Consistent marginals for the spin-1 XXZ bond-alternating chain with single-ion anisotropy

Each cell n ∈ ℤ has spins aₙ and bₙ of length 1 (ħ = 1), and

H = Σₙ [aˣₙbˣₙ + aʸₙbʸₙ + 0.5 aᶻₙbᶻₙ − (bˣₙaˣₙ₊₁ + bʸₙaʸₙ₊₁) − 0.5 bᶻₙaᶻₙ₊₁ + (aᶻₙ)² + (bᶻₙ)²].

Bound the ground-state energy per cell, e, by requiring a cluster's density matrix to look translation invariant.

Gaps and percentages come from the printed, rounded numbers, unless stated otherwise.

On the consecutive sites a₁, b₁, a₂, b₂ (written a₁…b₂), sharing each term equally among its copies gives

K = (1/2) [aˣ₁bˣ₁ + aʸ₁bʸ₁ + aˣ₂bˣ₂ + aʸ₂bʸ₂ + (aᶻ₁)² + (aᶻ₂)² + (bᶻ₁)² + (bᶻ₂)²] + (1/4) (aᶻ₁bᶻ₁ + aᶻ₂bᶻ₂) − (bˣ₁aˣ₂ + bʸ₁aʸ₂) − (1/2) bᶻ₁aᶻ₂,

whose translates add up to H. The lowest sectors of K begin at −1.59711 for total Sᶻ = 0 (19 states), −1.353 for ±1 (16) and −0.681 for ±2 (10). So e ≥ −1.5972 (bounds are verified and rounded outwards). Averaged over translations, the true state has the same reduced density matrix (marginal) on a₁b₁ and a₂b₂, and minimizing ⟨K⟩ under that condition raises the bound to −1.5479. To see what matters, each row below requires one more operator to have the same mean on all its copies in the cluster. Each was picked for its gain and simplicity, from up to 13 tried at that step.

operator | copies' means in the previous optimal density matrix | e ≥ | part of the full gain so far | lost if only this row is dropped (from unrounded values)
(aᶻₙ)² | 0.25, 0.37 | −1.5809 | 33% | 2%
aᶻₙbᶻₙ | −0.221, −0.143 | −1.5490 | 98% | under 0.1%
(bᶻₙ)² | 0.352, 0.326 | −1.5479 | 100% | 2%

The multipliers of these conditions add terms that cancel between translates. Rounded, they give the certificate

K′ = 0.5 (aˣ₁bˣ₁ + aʸ₁bʸ₁) + 0.5 (aˣ₂bˣ₂ + aʸ₂bʸ₂) + 0.25 aᶻ₁bᶻ₁ + 0.25 aᶻ₂bᶻ₂ − (bˣ₁aˣ₂ + bʸ₁aʸ₂) − 0.5 bᶻ₁aᶻ₂ + 0.1 (aᶻ₁)² + 0.9 (aᶻ₂)² + 0.9 (bᶻ₁)² + 0.1 (bᶻ₂)².

The lowest sectors of K′ begin at −1.5479 for total Sᶻ = 0, −1.399 for ±1 and −0.939 for ±2. So e ≥ −1.5479.

On a₁…a₃, equal shares give −1.5648, and equal marginals on a₁b₁a₂ and a₂b₂a₃ give −1.4908.

operator | copies' means in the previous optimal density matrix | e ≥ | part of the full gain so far | lost if only this row is dropped (from unrounded values)
aˣₙbˣₙ(aᶻₙ₊₁)² + aʸₙbʸₙ(aᶻₙ₊₁)² | −0.44, −0.23 | −1.5299 | 47% | 0.7%
bˣₙaˣₙ₊₁ + bʸₙaʸₙ₊₁ | 0.93, 1.14 | −1.5072 | 78% | 7%
(aᶻₙ)²(aᶻₙ₊₁)² | 0.091, 0.123 | −1.5017 | 85% | 0.5%
(bᶻₙ)² | 0.371, 0.319 | −1.4981 | 90% | 2%
(bᶻₙ)²(aᶻₙ₊₁)² | 0.137, 0.156 | −1.4945 | 95% | 0.6%
(aᶻₙ)² | 0.332, 0.343, 0.330 | −1.4932 | 97% | 3%
aˣₙbˣₙ + aʸₙbʸₙ | −1.150, −1.127 | −1.4920 | 98% | 2%

Rounded, the multipliers of these conditions give

K″ = 0.4 (aˣ₁bˣ₁ + aʸ₁bʸ₁) + 0.6 (aˣ₂bˣ₂ + aʸ₂bʸ₂) + 0.25 aᶻ₁bᶻ₁ + 0.25 aᶻ₂bᶻ₂ − 0.7 (bˣ₁aˣ₂ + bʸ₁aʸ₂) − 0.3 (bˣ₂aˣ₃ + bʸ₂aʸ₃) − 0.25 bᶻ₁aᶻ₂ − 0.25 bᶻ₂aᶻ₃ + 0.25 (aᶻ₁)² + 0.7 (aᶻ₂)² + 0.05 (aᶻ₃)² + 0.65 (bᶻ₁)² + 0.35 (bᶻ₂)² − 0.15 [aˣ₁bˣ₁(aᶻ₂)² + aʸ₁bʸ₁(aᶻ₂)²] + 0.15 [aˣ₂bˣ₂(aᶻ₃)² + aʸ₂bʸ₂(aᶻ₃)²] − 0.15 (aᶻ₁)²(aᶻ₂)² + 0.15 (aᶻ₂)²(aᶻ₃)² − 0.15 (bᶻ₁)²(aᶻ₂)² + 0.15 (bᶻ₂)²(aᶻ₃)².

The lowest sectors of K″ begin at −1.4947 for total Sᶻ = 0, −1.473 for ±1 and −1.237 for ±2. So e ≥ −1.4947. The last row's −1.4920 uses the multipliers before rounding, and the full −1.4908 uses all the conditions, in separate certificates.

Matrix-product states of bond dimension χ give e ≤ −1.365 (χ = 2), −1.412 (χ = 4), −1.417 (χ = 8) and −1.418 (χ = 16 to 32). The best product state found has −1.125, so the correlation energy is about 0.293. The table's three lower bounds impose no condition, equal means for the terms of H, and equal marginals. The gap from the third to −1.418 is given relative to the correlation energy.

best cluster tried of each length | states | no condition | terms of H | marginals | gap | time
a₁b₁a₂ | 27 | −1.690 | −1.661 | −1.661 | 83% | 0.07 s
a₁…b₂ | 81 | −1.5972 | −1.5479 | −1.5479 | 44% | 0.1 s
a₁…a₃ | 243 | −1.5648 | −1.493 | −1.4908 | 25% | 0.4 s
a₁…b₃ | 729 | −1.527 | −1.475 | −1.474 | 19% | 1 s

Hence −1.474 ≤ e ≤ −1.418. The lower bound comes from the marginals on a₁…b₃, by a separate certificate that is not printed. On a₁…b₃, operators outside H close 2% of the gap left at −1.475.

uncertified mean | optimum on 4 spins | on 6 | trial state
aˣₙbˣₙ + aʸₙbʸₙ | −1.178 | −1.148 | −1.124
aᶻₙbᶻₙ | −0.189 | −0.171 | −0.163
bˣₙaˣₙ₊₁ + bʸₙaʸₙ₊₁ | 1.023 | 0.986 | 0.950
bᶻₙaᶻₙ₊₁ | −0.101 | −0.092 | −0.083
(aᶻₙ)² | 0.348 | 0.350 | 0.348
(bᶻₙ)² | 0.348 | 0.350 | 0.348

The optimum has entropy under 0.01 bits on a₁…b₂ but 1.24 on a₁b₁, a drop that no translation-invariant state can have. On a₁…b₃ the drop is 1.4 bits.

With coefficient g on O = (aᶻₙ)² + (bᶻₙ)², equal marginals within a₁…b₃ and freshly optimized trial states with χ ≤ 16 give:

g | e ≥ | e ≤ | product state | gap | ⟨O⟩ at the optimum | in the trial state
0.25 | −2.085 | −2.033 | −1.758 | 19% | 0.928 | 0.935
0.5 | −1.863 | −1.808 | −1.531 | 20% | 0.853 | 0.860
1 | −1.474 | −1.418 | −1.125 | 19% | 0.700 | 0.695
1.5 | −1.164 | −1.116 | −0.781 | 14% | 0.540 | 0.512
2 | −0.932 | −0.900 | −0.500 | 8.0% | 0.393 | 0.362